The size of the ground state of the soft-core Coulomb potential, from energies alone

In the continuum in three dimensions, H = −½∇² + V(r) in atomic units, with V(r) = −1/√(r² + 0.25). Without its wavefunction, bound the ground state's kinetic energy ⟨T⟩, ⟨r²⟩, ⟨1/r⟩, the probability P of r < 1.5, and the polarizability α, defined by the second-order shift −½αF² under a potential Fz. Each gap is relative to the middle of its interval.

Bounds are rounded outwards (lower ones down, upper ones up), and the least transition energy Δ is rounded down. Gaps and other percentages come from the printed numbers.

Validated node counts give −0.3571258 < E < −0.3571257 for the ground state, and put the lowest p level above −0.1208867. So every dipole transition costs at least Δ = 0.236239. The Thomas–Reiche–Kuhn sum Σ(Eₙ − E)|⟨n|z|0⟩|² = 0.5 then gives ⟨r²⟩ ≤ 1.5/Δ ≤ 6.3496 and ⟨T⟩ ≥ 3Δ/4 ≥ 0.17717 (Bertlmann–Martin).

For any f, the ground-state energy E(δ) of H + δf is concave in δ, with slope ⟨f⟩ at 0. So ⟨f⟩ lies between (E(δ) − E)/δ and (E − E(−δ))/δ, which need only lower bounds on E(±δ) and the upper bound on E. A numerical wavefunction was used to choose the size of δ, but any δ gives valid bounds.

For f = T, which changes the mass:
δ | E(δ) above | lower | E(−δ) above | upper | gap
0.1 | −0.33410 | 0.230 | −0.38366 | 0.266 | 15%
0.02 | −0.3522646 | 0.2430 | −0.3621262 | 0.2501 | 2.9%
0.004 | −0.3561426 | 0.2457 | −0.3581146 | 0.2473 | 0.65%

For f = r², H − δf is unbounded below, which gives no upper bound:
δ | E(δ) above | lower
0.005 | −0.332813 | 4.86
0.001 | −0.351907 | 5.21
0.0002 | −0.3560629 | 5.314

For f = 1/r:
δ | E(δ) above | lower | E(−δ) above | upper | gap
0.05 | −0.323224 | 0.678 | −0.392751 | 0.713 | 5.0%
0.01 | −0.3502080 | 0.6917 | −0.3641126 | 0.6987 | 1.0%
0.002 | −0.3557367 | 0.6945 | −0.3585177 | 0.6960 | 0.22%

For P, f is 1 inside r = 1.5 and 0 outside:
δ | E(δ) above | lower | E(−δ) above | upper | gap
0.1 | −0.32400 | 0.331 | −0.39614 | 0.391 | 17%
0.02 | −0.350032 | 0.354 | −0.364457 | 0.367 | 3.6%
0.004 | −0.3556880 | 0.3594 | −0.3585731 | 0.3619 | 0.69%

From ⟨T⟩ ≤ 0.2473, Heisenberg's inequality gives ⟨r²⟩ ≥ 1.125/⟨T⟩ ≥ 4.5491, and its Coulomb version gives ⟨1/r⟩ ≤ √(⟨T⟩/0.5) ≤ 0.70328. The first is exact for a Gaussian and the second for an exponential. At the uncertified true values, ⟨T⟩ ≈ 0.24649, ⟨r²⟩ ≈ 5.3409 and ⟨1/r⟩ ≈ 0.69523, these two inequalities miss by 15% and 0.99%, while the sum rule misses ⟨r²⟩ by 19% and ⟨T⟩ by 28%.

Altogether 5.314 ≤ ⟨r²⟩ ≤ 6.3496. Since α = 2Σ|⟨n|z|0⟩|²/(Eₙ − E), Cauchy–Schwarz with the sum rule gives α ≥ ⟨r²⟩²/2.25 ≥ 12.5 (Kirkwood), and replacing each denominator by Δ gives α ≤ 2⟨r²⟩/(3Δ) ≤ 18.0.

The same steps for other parameters, each with its own small δ:
- V = −1/√(r² + 1) has Δ = 0.16186 and 0.1213 ≤ ⟨T⟩ ≤ 0.1529, so 7.357 ≤ ⟨r²⟩ ≤ 9.268, which miss the uncertified 8.2385 by 11% and 12%. Concavity gives ⟨r²⟩ ≥ 8.205, so 29.9 ≤ α ≤ 38.2.
- V = −1/√(r² + 4) has Δ = 0.095534 and 0.07165 ≤ ⟨T⟩ ≤ 0.08283, so 13.58 ≤ ⟨r²⟩ ≤ 15.71, which miss the uncertified 14.625 by 7.1% and 7.4%. Concavity gives ⟨r²⟩ ≥ 14.58, so 94.4 ≤ α ≤ 110.
- V = −1/√(r² + 25) has Δ = 0.038894 and 0.02917 ≤ ⟨T⟩ ≤ 0.03133, so 35.90 ≤ ⟨r²⟩ ≤ 38.57, which miss the uncertified 37.345 by 3.9% and 3.3%. Concavity gives ⟨r²⟩ ≥ 37.25, so 616 ≤ α ≤ 662.
- V = −1/√(r² + 100) has Δ = 0.017539 and 0.01315 ≤ ⟨T⟩ ≤ 0.0137, so 82.11 ≤ ⟨r²⟩ ≤ 85.53, which miss the uncertified 84.095 by 2.4% and 1.7%. Concavity gives ⟨r²⟩ ≥ 83.90, so 3128 ≤ α ≤ 3252.
- V = −1/√(r² + 900) has Δ = 0.0043293 and 0.003246 ≤ ⟨T⟩ ≤ 0.003299, so 341.0 ≤ ⟨r²⟩ ≤ 346.5, which miss the uncertified 344.48 by 1.0% and 0.59%. Concavity gives ⟨r²⟩ ≥ 343.9, so 52563 ≤ α ≤ 53358.